Certified bond orders and spin correlations of an open chain of 6 sites in the Hubbard model

The six sites have one orbital each, and the five bonds are 1–2–3–4–5–6. The Hamiltonian is H = −t Σ hᵢⱼ + U Σ nᵢ↑nᵢ↓, where hᵢⱼ = Σσ (c†ᵢσ cⱼσ + h.c.) hops along a bond. Here t = 1 and U = 6, so energies are in units of t.

Consider the lowest state of this finite lattice model with six electrons and total spin S = Sᶻ = 0, or the equal mixture if there are several. We bound its expectation values of nine local operators X, such as h₁₂, n₁↑n₁↓ and S₁·S₂. A bond's order is ⟨hᵢⱼ⟩/2.

Bounds are rounded outwards (lower ones down, upper ones up). Ratios and percentages come from the printed numbers.

The one-electron levels are ±1.802, ±1.247 and ±0.445, so six free electrons close a shell below a gap of 0.890. Site by site, the frontier orbitals are (0.52, 0.23, −0.42, −0.42, 0.23, 0.52) at −0.445 and (0.52, −0.23, −0.42, 0.42, 0.23, −0.52) at 0.445. A Lanczos vector of spin 0 over 400 determinants shows that the lowest singlet has ⟨H⟩ ≤ −2.2666, against −1.6291 for the best determinant found, a correlation energy of 0.6375. So that singlet's ⟨X⟩ lies between the least and greatest values over all moments that obey its ceiling on ⟨H⟩, make ⟨A†B⟩ a positive semidefinite matrix, and have ⟨A†Z⟩ = 0 for Z = Σnᵢ − 6 and the total Sᶻ and S⁺. They are also invariant under spin rotations, particle–hole conjugation and the symmetry (1↔6, 2↔5, 3↔4). A and B run over 1, cᵢσ, nᵢ, nᵢ↑nᵢ↓, cᵢ↑cᵢ↓ and the spins Sᵢ and the families below, together with adjoints, spin-rotated images and i ↔ j.

level | added | moments | ⟨H⟩ ≥ | room under the ceiling | room/correlation energy | seconds for all X
1 | nᵢ↓cᵢ↑ on the 6 sites | 57 | −2.7197 | 0.4531 | 71% | 0.4
2 | Sᶻᵢcⱼ↑ + S⁻ᵢcⱼ↓ on the 5 bonds; Sᶻᵢcₖ↑ + S⁻ᵢcₖ↓ on the 4 pairs i, k two bonds apart; Sᶻᵢ(nⱼ↓ − ½)cⱼ↑ + S⁻ᵢ(nⱼ↑ − ½)cⱼ↓ on the 5 bonds | 174 | −2.2894 | 0.0228 | 3.6% | 0.9
3 | nᵢcⱼ↑ on the 5 bonds; c†c and cc on all 15 pairs (the D, Q and G conditions); S⁺ᵢcⱼ↓ on the 5 bonds; the spin-½ parts of c†cc, one factor per site, on the 4 connected triples | 463 | −2.2753 | 0.0087 | 1.4% | 5.0
4 | stationarity conditions, ⟨[H, A†B]⟩ = 0, true of any eigenstate, for A and B of the form cᵢ↑ or nᵢ↓cᵢ↑ | 466 | −2.2752 | 0.0086 | 1.3% | 3.9

Each end of each interval on ⟨X⟩ has its own verified certificate.

X | free electrons | level 1 | level 2 | level 3 | level 4 | symmetry-averaged trial state
h₁₂ | 1.742 | [0.36, 1.52] | [0.84, 1.15] | [0.912, 1.098] | [0.950, 1.049] | 1.018
h₂₃ | 0.967 | [0.26, 1.40] | [0.45, 0.78] | [0.498, 0.702] | [0.520, 0.674] | 0.578
h₃₄ | 1.570 | [0.02, 1.59] | [0.76, 1.16] | [0.825, 1.077] | [0.882, 1.015] | 0.954
h₁₂ − h₂₃ | 0.775 | [−0.81, 1.03] | [0.11, 0.64] | [0.240, 0.568] | [0.277, 0.529] | 0.440
n₁↑n₁↓ | 0.250 | [0.004, 0.098] | [0.028, 0.052] | [0.0331, 0.0474] | [0.0375, 0.0417] | 0.0403
n₂↑n₂↓ | 0.250 | [0.019, 0.131] | [0.047, 0.073] | [0.0513, 0.0673] | [0.0575, 0.0605] | 0.0587
S₁·S₂ | −0.285 | [−0.73, 0.73] | [−0.635, −0.489] | [−0.622, −0.532] | [−0.618, −0.536] | −0.593
S₁·S₃ | 0.000 | [−0.73, 0.73] | [0.086, 0.191] | [0.119, 0.181] | [0.121, 0.179] | 0.152
S₂·S₃ | −0.088 | [−0.72, 0.72] | [−0.36, −0.14] | [−0.304, −0.169] | [−0.299, −0.173] | −0.220

Level 1 proves that the interaction lowers ⟨n₁↑n₁↓⟩ and that the interaction lowers ⟨n₂↑n₂↓⟩. Level 2 proves that ⟨h₁₂⟩ > ⟨h₂₃⟩, that the interaction lowers ⟨S₁·S₂⟩ and that the spins on sites 1 and 3 are ferromagnetically correlated. Subtracting level 4's intervals of h₁₂ and h₂₃ would give [0.276, 0.529], about the same as bounding the difference itself. Stationarity narrows the intervals by 6% for S₁·S₃ up to 81% for n₂↑n₂↓.

A worse trial state raises the ceiling. At level 3 the interval for h₂₃ then grows like this:

ceiling raised by | room | interval | width/√room
0 | 0.0087 | [0.498, 0.702] | 2.2
0.009 | 0.0177 | [0.457, 0.746] | 2.2
0.03 | 0.0387 | [0.393, 0.818] | 2.2
0.1 | 0.1087 | [0.268, 0.968] | 2.1

From the first row to the third, the width goes as the room to the power 0.49, near the ½ expected if the least energy at fixed ⟨X⟩ is quadratic in ⟨X⟩.